One electron on the bare nuclei of C₃H₆O (SMILES C=COC)

The 10 nuclei of C₃H₆O are fixed by this idealized Z-matrix, in bohr and degrees:
C1
C2 C1 2.55
O3 C2 2.6 C1 129
C4 O3 2.7 C2 117 C1 0
H5 C1 2.05 C2 120 O3 180
H6 C1 2.05 C2 123 O3 0
H7 C2 2.05 C1 122 H5 0
H8 C4 2.05 O3 108 C2 180
H9 C4 2.05 O3 111 C2 60
H10 C4 2.05 O3 111 C2 −60
One nonrelativistic electron in ℝ³ has H = −½Δ − Σ Zᵢ/rᵢ in atomic units. We enclose the deepest levels of this ion, C₃H₆O³¹⁺.

Bounds are rounded outwards (lower ones down, upper ones up). Percentages come from the printed numbers.

Near a nucleus Z, the other 9 attract by Φ + U₁ + U₂ + …, where the multipole Uₗ has the angular mean square (Mₗrˡ)²/(2l+1), so M₁ is the field. Its 1s level should be near e = −Z²/2 − Φ. Distances are shown rounded, but all sums use them unrounded.
C1: Φ = 6/2.55 + 8/4.65 + 6/5.45 + 2×1/2.05 + 1/4.03 + 1/7.46 + 2×1/5.40 ≈ 6.904, so e ≈ −24.904. The fields, 0.92 from C2, 0.37 from O3, 0.24 from H5, 0.24 from H6 and 5 more, combine to M₁ = 1.27; M₂ = 0.455 and M₃ = 0.209.
C2: Φ = 6/2.55 + 8/2.6 + 6/4.52 + 1/3.99 + 1/4.05 + 1/2.05 + 1/6.21 + 2×1/5.09 ≈ 8.297, so e ≈ −26.297. The fields, 1.2 from O3, 0.92 from C1, 0.29 from C4, 0.24 from H7 and 5 more, combine to M₁ = 1.11; M₂ = 0.621 and M₃ = 0.296.
O3: Φ = 6/4.65 + 6/2.6 + 6/2.7 + 1/6.45 + 1/5.31 + 1/3.80 + 1/3.86 + 2×1/3.93 ≈ 7.195, so e ≈ −39.195. The fields, 0.89 from C2, 0.82 from C4, 0.28 from C1, 0.069 from H7 and 5 more, combine to M₁ = 1.28; M₂ = 0.465 and M₃ = 0.216.
C4: Φ = 6/5.45 + 6/4.52 + 8/2.7 + 1/7.49 + 1/5.03 + 1/6.25 + 3×1/2.05 ≈ 7.348, so e ≈ −25.348. The fields, 1.1 from O3, 0.29 from C2, 0.24 from H8, 0.24 from H9 and 5 more, combine to M₁ = 1.31; M₂ = 0.342 and M₃ = 0.247.

Cutting space into disjoint balls and their exterior, with Neumann conditions, lowers every level. For a nucleus alone in a ball of radius d, the slopes of hydrogen's regular s and p solutions at Zd give floors, in units of Z²: O (d = 0.9) has its first two levels above −0.501×64 and −0.167×64; C (d = 0.9) has its first two levels above −0.504×36 and −0.183×36; H (d = 0.6) has no level under −2.557. In O3's ball the others attract by at most Σ Z/(distance − 0.9) ≈ 6/3.75 + 6/1.7 + 6/1.8 + 1/5.55 + 1/4.41 + 1/2.90 + 1/2.96 + 2×1/3.03, which rounds up to 10.3. The exterior's potential is harmonic, so it is lowest on some ball's surface. For each ball, here are that attraction, the floors under its first two levels, and the floor under the potential on its surface.
ball | others | first | second | surface
C1 | 9.8 | −28.0 | −16.4 | −16.5
C2 | 12.2 | −30.4 | −18.8 | −18.9
O3 | 10.3 | −42.4 | −21.0 | −19.2
C4 | 10.7 | −28.9 | −17.3 | −17.4
H9 (the worst H) | 10.5 | −13.1 | – | −12.2
So at most 4 levels lie under ρ = −21, set by O3's second level, and the ground energy is at least −42.4, against −512 for the united atom.

With that count, Temple's lower bound lies about σ²/(−21 − e) under the energy of a trial function with variance σ². A plain 1s has σ² ≈ M₁²/Z² + 9M₂²/2Z⁴ + 45M₃²/Z⁶. The factor 1 + Σ Uₗ(1/(lZ²) + r/((l+1)Z)), over l ≤ L, cancels those multipoles and gains about 9M₁²/4Z⁴ + 15M₂²/2Z⁶ + 525M₃²/8Z⁸.
C1: σ² ≈ 1.27²/36 + 0.455²/288 + 0.209²/1037 ≈ 0.046, and with every remainder bounded it is at most 0.046, costing 0.046/3.90 = 0.012. Polarizing gains 0.0028 + 3.3×10⁻⁵ + 1.7×10⁻⁶, and leaves σ² ≤ 0.0012, 0.00016, 9.1×10⁻⁵ for L = 1, 2, 3.
C2: σ² ≈ 1.11²/36 + 0.621²/288 + 0.296²/1037 ≈ 0.036, and with every remainder bounded it is at most 0.037, costing 0.037/5.30 = 0.0070. Polarizing gains 0.0021 + 6.2×10⁻⁵ + 3.4×10⁻⁶, and leaves σ² ≤ 0.0017, 0.00018, 6.1×10⁻⁵ for L = 1, 2, 3.
O3: σ² ≈ 1.28²/64 + 0.465²/910 + 0.216²/5825 ≈ 0.026, and with every remainder bounded it is at most 0.026, costing 0.026/18.2 = 0.0014. Polarizing gains 0.00090 + 6.2×10⁻⁶ + 1.8×10⁻⁷, and leaves σ² ≤ 0.00026, 1.7×10⁻⁵, 6.4×10⁻⁶ for L = 1, 2, 3.
C4: σ² ≈ 1.31²/36 + 0.342²/288 + 0.247²/1037 ≈ 0.048, and with every remainder bounded it is at most 0.049, costing 0.049/4.35 = 0.011. Polarizing gains 0.0030 + 1.9×10⁻⁵ + 2.4×10⁻⁶, and leaves σ² ≤ 0.00083, 0.00019, 0.00011 for L = 1, 2, 3.

Lehmann's method treats the 4 functions together: if (H−λ)(H−ρ) is negative on the span of m of them, m levels lie between λ and ρ. Terms between sites are bounded by Cauchy–Schwarz. This and Ritz's upper bounds take 0.4 s of interval arithmetic. The table has each level's enclosure without polarization, its widths before rounding as L grows, and the best enclosure.
level | near | L=0 | widths at L=1, 2, 3 | best | width/Φ
1 | O3 | [−39.1964, −39.1949] | 1×10⁻⁵, 8×10⁻⁷, 3×10⁻⁷ | [−39.1958092, −39.1958088] | 6×10⁻⁶%
2 | C2 | [−26.3037, −26.2968] | 0.0003, 3×10⁻⁵, 1×10⁻⁵ | [−26.29905, −26.29903] | 0.0002%
3 | C4 | [−25.359, −25.347] | 0.0002, 4×10⁻⁵, 2×10⁻⁵ | [−25.35070, −25.35066] | 0.0005%
4 | C1 | [−24.916, −24.903] | 0.0003, 4×10⁻⁵, 2×10⁻⁵ | [−24.90658, −24.90654] | 0.0006%

The C levels spread over at least 1.39, from C2 up to C1. To more digits C4's e is in [−25.3476593, −25.3476592], so level 3 lies between 0.00300 and 0.00305 below it. The balls' −42.4 was 8.2% too low.